A spin-7 Bose gas with collision energies 6, 6, 3, 6, 4, 0, 4, 2: bounds for all particle numbers

N bosons of spin f = 7 share one spatial mode, so each has 15 states. With n_F the number of pairs of total spin F = 0, 2, 4, 6, 8, 10, 12, 14,
H = 6 n₀ + 6 n₂ + 3 n₄ + 6 n₆ + 4 n₈ + 4 n₁₂ + 2 n₁₄.
Bound the ground-state energy E_N for every N, and the energy per pair e = lim 2E_N/N².

Bounds are rounded outwards (lower ones down, upper ones up), and the certificate's constant and x_F terms down. Gaps and percentages come from the printed numbers, and pair fractions are rounded to sum to 1.

The energy per pair is linear in the fractions x_F of pairs with each F, and any condensate bounds it from above. In one Zeeman state the x_F are squared Clebsch–Gordan coefficients, and the energies are about 2 for |7⟩, 2.963 for |6⟩, 1.814 for |5⟩, 2.572 for |4⟩, 3.213 for |3⟩, 2.942 for |2⟩, 3.277 for |1⟩ and 3.341 for |0⟩. The lowest has x = (0, 0, 0, 0, 0, 198/575, 52/207, 91/225) and the energy 9386/5175. Among all superpositions of two Zeeman states, the following have the two lowest interior minima. The state √p |6⟩ + √(1 − p) |4⟩ has at most (80/27) p² + 2.5717 (1 − p)² + 2.0298 p(1 − p), which is at most 1.881 at p = 0.444. The state √p |7⟩ + √(1 − p) |0⟩ has at most 2 p² + 3.3409 (1 − p)² + (944/285) p(1 − p), which is at most 1.942 at p = 0.83. A search over all 15 amplitudes finds nothing below the best of these, so e ≤ 1.814, with x ≈ (0, 0, 0, 0, 0, 0.34435, 0.25121, 0.40444).

For k = 1, …, 14, the rank-k multipole's square, N + 2 Σ R_k(F) n_F with the 6j symbol R_k(F) = 15{7 7 F; 7 7 k}, isn't negative. So G_k = Σ R_k(F) x_F ≥ −1/(N − 1), which tends to 0. Minimizing over the x_F under such conditions bounds e from below. Start from e ≥ 0 at x₁₀ = 1, and each time impose the violated one that gains most. Only the closest runners-up are named, and bounds come from the unrounded minima.
1. G₆ = (369512 x₀ + 29051 x₂ − 159158 x₄ + 70665 x₆ + 62700 x₈ − 123101 x₁₀ + 147862 x₁₂ + 20449 x₁₄)/369512 is −0.333 there. Imposing G₆ ≥ 0 gives e ≥ 1.499, at x₀ ≈ 0.250 and x₁₀ ≈ 0.750. In its place, G₇ (which was −0.18) would give 1.199, G₂ (which was −0.51) would give 0.861 and G₁ (which was −0.018) would give 0.040.
2. G₇ = (−8398 x₀ + 1121 x₂ + 2297 x₄ − 3027 x₆ + 2193 x₈ − 1531 x₁₀ + 2977 x₁₂ + 169 x₁₄)/8398 is −0.387 there. Imposing G₇ ≥ 0 gives e ≥ 1.727, at x₁₀ ≈ 0.193, x₁₂ ≈ 0.056 and x₁₄ ≈ 0.751. In its place, G₁₃ (which was −0.25) would give 1.714, G₁₁ (which was −0.17) would give 1.696 and G₅ (which was −0.21) would give 1.637.
All 14 now hold. As Σ x_F = 1,
6 x₀ + 6 x₂ + 3 x₄ + 6 x₆ + 4 x₈ + 4 x₁₂ + 2 x₁₄ ≥ 1.7268 + 4.39 G₆ + 1.45 G₇ + 1.3332 x₀ + 3.7345 x₂ + 2.7674 x₄ + 3.9563 x₆ + 1.1496 x₈,
so for every N, 1.7268 N(N − 1) − 5.84 N ≤ 2E_N ≤ (9386/5175) N(N − 1). This certificate is rounded. The unrounded one, which isn't printed, proves the stronger 1.727.

Unrounded, the best condensate has, for k ≤ 8, G₁ ≈ 0.45, G₂ ≈ 0.029, G₃ ≈ 0.066, G₄ ≈ 0.19, G₅ ≈ 0.12, G₆ ≈ 0.0082, G₇ ≈ 0.034, G₈ ≈ 0.13. With its energy rounded up to 1.814, the excess of 0.0872 over 1.7268 comes from the certificate's terms (multiplier times value in the unrounded state), led by 1.45·0.0344 for G₇ (57%) and 4.39·0.00819 for G₆ (41%). The other 2% is rounding.

Any q of the bosons have at least the q-particle ground energy, so that energy per pair also bounds e. It can be taken for the plain H, or after subtracting the best multiples of the G_k.
q | levels | e ≥, plain | e ≥, with G_k | gap | time
2 | 8 | 0.000 | 1.727 | 7.0% | 1 ms
3 | 32 | 1.044 | 1.727 | 7.0% | 70 ms
4 | 126 | 1.210 | 1.731 | 6.7% | 0.3 s
Gaps are shares of 367/120 − 1.814, the gain over the mean pair energy. So 1.731 ≤ e ≤ 1.814, with the lower bound from the row q = 4, whose own certificate isn't printed. With the energy capped at that upper bound, the linear program proves that the optimal condensate has x₀ ≤ 0.014 and a spin per boson, √(56 G₁), of 4.63 to 6.66.

At finite N, the bounds on E_N are:
N | ≥ (same certificate) | ≥ (linear program at this N) | ≤ (diagonalization) | ≤ (condensate)
4 | −1.4 | 1.7 | 7.3 | 10.9
5 | 2.6 | 4.3 | 13.6 | 18.2
6 | 8.3 | 9.7 | 21.8 | 27.3
8 | 24.9 | 26.4 | 43.4 | 50.8